Sum-rule bounds on the polarizability of InF

InF has a bond of 2.01 Å, with z pointing from In to F. Ĥ is the Coulomb Hamiltonian of 8 electrons (22 more are frozen) in 8 orbitals: 6σ² 3π⁴ 7σ² of Hartree–Fock (RHF) in def2-TZVPD (whose core potential replaces a further 28 electrons, not counted in the labels), and the 4 virtual combinations spanning their coupled response to an electric field along z. Its rounded integrals define a finite-basis problem, not the continuum one. Energies are in Eh, with totals counted from E(RHF) = −288.757 Eh. The Fock levels are 6σ −0.576, 3π −0.537, 7σ −0.353, v₁ 0.096, v₂ 0.411 and v₃ 0.514. Percentages are uncertified weights of vectors in excitations i → a of the RHF determinant (only the largest are listed).

ψ is the lowest of 492 ¹A₁ states (in C₂v). An excited state n, at ω above it, has strength s = |⟨n|Z|ψ⟩|², where Z sums the electrons' coordinates. Bound α_zz = 2Σs/ω in atomic units, from the sums m_k = Σsωᵏ, which are expectation values in ψ, and a sharp floor under ω. Bounds are rounded outwards. Widths are taken from the printed bounds; other table entries, intermediate steps and diagnostics use unrounded values.

Z takes ψ into 491 excited ¹A₁ states, as 64% 7σ → v₁, 18% 3π → v₂ and 10% 6σ → v₃. The lowest (99% 7σ → v₁) has ω ≥ Δ = 0.274. Both ψ and Δ come from an untimed diagonalization, and are then verified. The sums are m₀ = 7.01383, m₁ = 2.88530, m₂ = 1.56760 and m₃ = 1.14958. Putting every ω at Δ gives Unsöld's α_zz ≤ 2m₀/Δ = 14.028/0.274 ≈ 51.2. The mean is a₁ = m₁/m₀ = 0.41137, so by convexity α_zz ≥ 14.028/0.41137 > 34.0. With the variance b₁² = m₂/m₀ − a₁² ≈ 0.05427, the worst case is a 2×2 matrix with elements a₁, b₁ and a* that has one level at Δ. That needs a* = 0.274 + 0.05427/(0.41137 − 0.274) ≈ 0.6691, so α_zz ≤ 14.028/(0.41137 − 0.05427/0.6691) ≈ 42.5. From m₃ the true element is a₂ ≈ 0.9145, and 14.028/(0.41137 − 0.05427/0.9145) ≈ 39.8 is a lower bound again. In general the sums through m_2k fix k Lanczos steps, and α_zz = 2m₀/(a₁ − b₁²/(a₂ − b₂²/…)). As the derivatives of 1/ω alternate in sign, this is too low when cut off after a_k (Gauss), and too high when closed by the a* that puts a pole at Δ (Radau):
k | a_k | b_k | a* | α_zz ≥ | ≤ | width/middle
1 | 0.4114 | 0.2330 | 0.6691 | 34.0 | 42.5 | 22%
2 | 0.9145 | 0.5077 | 1.324 | 39.8 | 41.8 | 4.9%
3 | 1.610 | 0.6987 | 1.982 | 41.32 | 41.68 | 0.87%
4 | 2.931 | 1.172 | 1.723 | 41.54 | 41.65 | 0.26%
5 | 3.449 | 1.578 | 1.718 | 41.589 | 41.630 | 0.099%
6 | 3.083 | 2.001 | 3.207 | 41.605 | 41.626 | 0.050%
7 | 5.923 | 2.307 | 2.235 | 41.6119 | 41.6213 | 0.023%

The 7 steps take 1 ms. At k = 2, Gauss puts the rounded strengths 6.080 at 0.320 and 0.934 at 1.006, and Radau 4.908 at 0.274, 2.028 at 0.696 and 0.077 at 1.681. The uncertified spectrum's main lines are 4.83 at 0.275 (99% 7σ → v₁), 1.33 at 0.666 (59% 3π → v₂) and 0.484 at 0.792 (77% 6σ → v₃). Radau's pole at Δ gives 86% of its bound, and the real level 84% of α_zz. The upper side has 7.1% of the unrounded slack. The oscillator strengths sum to 2m₁ = 5.77, against 8 active electrons.

For comparison, coupled Hartree–Fock with all explicit electrons and all of def2-TZVPD gives α_zz = 42.1 (uncertified). At a frequency ν < 0.274, 2/ω becomes 1/(ω − ν) + 1/(ω + ν). At k = 7, the ν² coefficient of α_zz lies in [480.6, 482.2], and α_zz(ν) in:
ν | k = 1 | k = 2 | k = 7
0.082 | [35.5, 46.3] | [42.5, 45.4] | [45.149, 45.173]
0.16 | [40.1, 62.4] | [52.5, 60.7] | [59.99, 60.15]
0.25 | [54.0, 231.8] | [99.4, 220.7] | [205, 216]

Changing In–F from 2.01 Å, with new orbitals:
In–F | Δ | m₀ | a₁ | b₁ | α_zz at k = 1 | at k = 7
1.70 Å | 0.262 | 6.764 | 0.4592 | 0.270 | [29.4, 39.4] | [38.8630, 38.8681]
2.40 Å | 0.269 | 7.402 | 0.3549 | 0.212 | [41.7, 49.7] | [48.6970, 48.7011]
2.70 Å | 0.239 | 7.610 | 0.3228 | 0.207 | [47.1, 57.3] | [55.068, 55.100]
3.20 Å | 0.180 | 7.611 | 0.2942 | 0.205 | [51.7, 70.0] | [62.93, 63.06]

So α_zz rises at each step from 1.70 Å to 3.20 Å.